Zero-point isotope shift between ⁹Be¹⁶O⁻ and ⁹Be¹⁸O⁻

The ²Σ⁺ state of ⁹Be¹⁶O⁻, not rotating and with electron spin ignored, is modelled in cm⁻¹ on the whole line by

H = −10.5573 d²/dx² + V, V = 43480y² − 100y³ + 2400y⁴ − 900y⁵, y = 1 − e⁻ˣ < 1.

Here x = 1.9(r − 1.378) for a bond length r in Å, and the reduced mass 5.76433 u gives the kinetic coefficient K = 10.5573. V was fitted to CCSD(T)/def2-TZVPPD energies from 1.15 to 1.76 Å (rms error 6 cm⁻¹ about its unrounded minimum) and made to keep a single well outside that range; the rounded numbers define H.

For ⁹Be¹⁸O⁻ (reduced mass 6.00532 u) V is the same and K = 10.1337. With E(K) the lowest eigenvalue, bound Δ = E(10.5573) − E(10.1337), and the rms spread of r in ⁹Be¹⁶O⁻. All claims are about this model, not about experiment.

Bounds, including derived ones and any figure marked "at least", are rounded outwards (lower ones down, upper ones up). Percentages of Δ come from the printed bounds, and ⟨V⟩ is the printed upper bound less the kinetic energy.

Sturm's theorem gives V ≥ 43510(y − 8×10⁻⁶)² − 0.11, a Morse curve, so at each K used below

E(K) ≥ 0.999992√(43510K) − K/4 − 0.11.

This is 674.997 for ⁹Be¹⁶O⁻ and 661.367 for ⁹Be¹⁸O⁻. The state exp(−px − be⁻ˣ) has kinetic energy Kp/2. For ⁹Be¹⁶O⁻, p = 63.8 and b = 64.3 give 336.777870 and ⟨V⟩ ≈ 338.531799, so E ≤ 675.309669, with energy variance 1.303. For ⁹Be¹⁸O⁻, p = 65.1 and b = 65.6 give 329.851935 and ⟨V⟩ ≈ 331.814757, so E ≤ 661.666692, with energy variance 0.9381. From V ≥ 43600y² − 3, the next levels are at least 2008 and 1968. Temple's inequality subtracts 1.303/1332.7 and 0.9381/1306.3, leaving the lower bounds 675.308690 and 661.665973.

Subtracting gives 13.33 ≤ Δ ≤ 13.95 with the Morse bound. But H is linear in K, so E(K) is concave, and the slope Δ/0.4236 lies between those of chords reaching a distance h further out on either side, to fictitious masses. Errors in E are then multiplied by 0.4236/h, while curvature costs more as h grows. With h = 0.4, the Morse formula gives E(10.9573) ≥ 687.617 and E(9.7337) ≥ 648.23, so

(687.617 − 675.309669)/0.4 ≤ Δ/0.4236 ≤ (661.666692 − 648.23)/0.4, or 13.0 ≤ Δ ≤ 14.3.

The table repeats this with three grades of bound on E, each also calculated at the fictitious masses. The last multiplies the trial state by a sextic in y (4 ms per mass), which gives [675.309261, 675.309262] and [661.666433, 661.666434] for the two real ones.

Δ from | Morse | Temple | Temple, 7 functions
subtraction | [13.33, 13.95] | [13.6419, 13.6437] | [13.642827, 13.642829]
h = 5 | [12.1, 16.2] | [12.1, 16.2] | [12.1, 16.2]
h = 2 | [12.8, 14.6] | [12.9, 14.6] | [12.9, 14.6]
h = 0.4 | [13.0, 14.3] | [13.37, 13.93] | [13.37, 13.93]
h = 0.1 | [12.1, 15.1] | [13.46, 13.83] | [13.47, 13.82]
h = 0.02 | [6, 21] | [13.47, 13.81] | [13.49, 13.80]

With the Morse bound, subtraction (4.5% of Δ) beats the best chords (9.5%, at h = 0.4). With Temple's, subtraction (0.013% of Δ) beats the best chords (2.5%, at h = 0.02). With 7 functions, subtraction (1.5×10⁻⁵% of Δ) beats the best chords (2.3%, at h = 0.02). The table's best ends give 13.642827 ≤ Δ ≤ 13.642829 cm⁻¹. The harmonic rule √43480·(√10.5573 − √10.1337) = 13.7315 is too high by at least 0.088; less the Morse term 0.4236/4 it is 13.6256, too low by at least 0.017.

The slope dE/dK is ⟨−d²/dx²⟩. Chords to K = 10.5573 ± 0.01, with 11 functions, put it between 31.8707 and 31.886, so Heisenberg's inequality gives Var x ≥ 1/(4·31.886). In the other direction, the sum rule Σₙ(Eₙ − E₀)|x₀ₙ|² = 10.5573 gives Var x ≤ 10.5573/(E₁ − E₀). From V ≥ 43700y² − 7, E₂ ≥ 3323, and Lehmann's method with 10 functions proves E₁ − E₀ ≥ 1335.55. Dividing by the scale 1.9 Å⁻¹, the rms spread of r in ⁹Be¹⁶O⁻ lies in [4.660, 4.680] pm. A grid solution has 4.670 pm, with 0.79% of the sum rule beyond n = 1 (both uncertified). The harmonic value 4.6457 pm is too low by at least 0.014 pm.

Gaps and ratios use the printed bounds unless stated. Intermediate decimals and uncertified values are each rounded from full precision.